A one-dimensional atom ABC with contact forces

The real line holds one particle A of mass 2 and charge −1, one particle B of mass 3 and charge 1 and a fixed centre C of charge 4. H = Σpᵢ²/2mᵢ + Σgᵢⱼδ(xᵢ − xⱼ) over three pairs (ħ = 1), with the charges' products g(AB) = −1, g(AC) = −4 and g(BC) = 4. Is ABC stable, and where is the bottom E of its spectrum?

Decimal bounds, including those on the binding energy, are rounded outwards (lower ones down, upper ones up). Percentages come from the printed bounds.

A pair of reduced mass μ has the cusp exp(−κ|x|), with κ = −μg: κ(AB) = 1 × 6/5 = 6/5, κ(AC) = 4 × 2 = 8 and κ(BC) = −4 × 3 = −12. So AB is bound at −½ × 6/5 × 1 = −3/5 and AC is bound at −½ × 8 × 4 = −16.

Share each particle's kinetic energy equally among its attractive pairs (two for A, one for B), which then have reduced masses μ(AB) = 12/7 and μ(AC) = 4. Dropping the BC repulsion leaves E ≥ −Σμg²/2 = −230/7 ≥ −32.8572.

Barta: E is at least the least Hψ/ψ of any positive ψ. The product ψ of the three cusps cancels every δ, and decays in each gap at the rate a = Σκ of the pairs spanning it. With vᵢ = −∂ᵢ ln ψ/mᵢ, the three orderings up to reflection have
ordering | a | v | Hψ/ψ = −Σ½mv²
ABC | 46/5, −4 | −23/5, 22/5, 0 | −529/25 − 726/25 = −251/5
ACB | 46/5, −54/5 | −23/5, 0, −18/5 | −529/25 − 486/25 = −203/5
BAC | −54/5, −4 | 18/5, −17/5, 0 | −486/25 − 289/25 = −31
The least value, in ABC, proves E ≥ −251/5 = −50.2000. The rate between B and AC is −54/5, so ψ is not normalizable and is no trial state.

The v need not be a gradient. Squaring ∂ᵢ + mᵢvᵢ proves E ≥ −max Σ½mv² whenever the separation speeds of two neighbours, before and after their exchange, add up to at least −2g: 2 for AB, 8 for AC and −8 for BC. The centre C keeps v = 0. The optimum rounds to this, with v reversed and negated in mirror images.
ordering | v | Σ½mv²
ABC | −3.14, 2.09, 0 | 16.41175
ACB | −4.05, 0, 0 | 16.4025
BAC | −0.72, −3.95, 0 | 16.3801
In ACB, for instance, AC has 4.05 + 3.95 = 8 with CAB and CB has 0 − 2.09 = −2.09 with ABC. Hence E ≥ −16.41175.

For an upper bound, let the rate in a gap depend freely on the two groups that it separates: a = 8 for A–BC, 0.01 for B–AC and 8 for C–AB.
ordering | probability | v | Σ½mv² | contacts Σga
ABC | 0.0006 | −4, 0, 0 | 16.00 | −8 + 32 = 24
ACB | 0.4997 | −4, 0, 1/300 | 16.00 | −32 + 0.04 = −31.96
BAC | 0.4997 | −1/300, −3.995, 0 | 15.96 | −0.01 − 32 = −32.01
The unrounded entries give E ≤ −15.9699, and sums of 3, 8 and 24 such functions give −15.9998, −15.9998 and −15.9999 (0.48 s).

Against E ≤ −16, the energy of separated fragments, relative gaps are 105% for shared kinetic energy, 214% for Barta and 2.5% for the unrounded v, whose bound is −16.3951 (9 ms). Dropping the BC repulsion lowers that to −17.355.

Thresholds are −16 for B + AC, −3/5 for C + AB and 0 for A + BC. The upper bound is not below the value for B + AC, so stability is left open, but the binding energy cannot exceed 0.3951.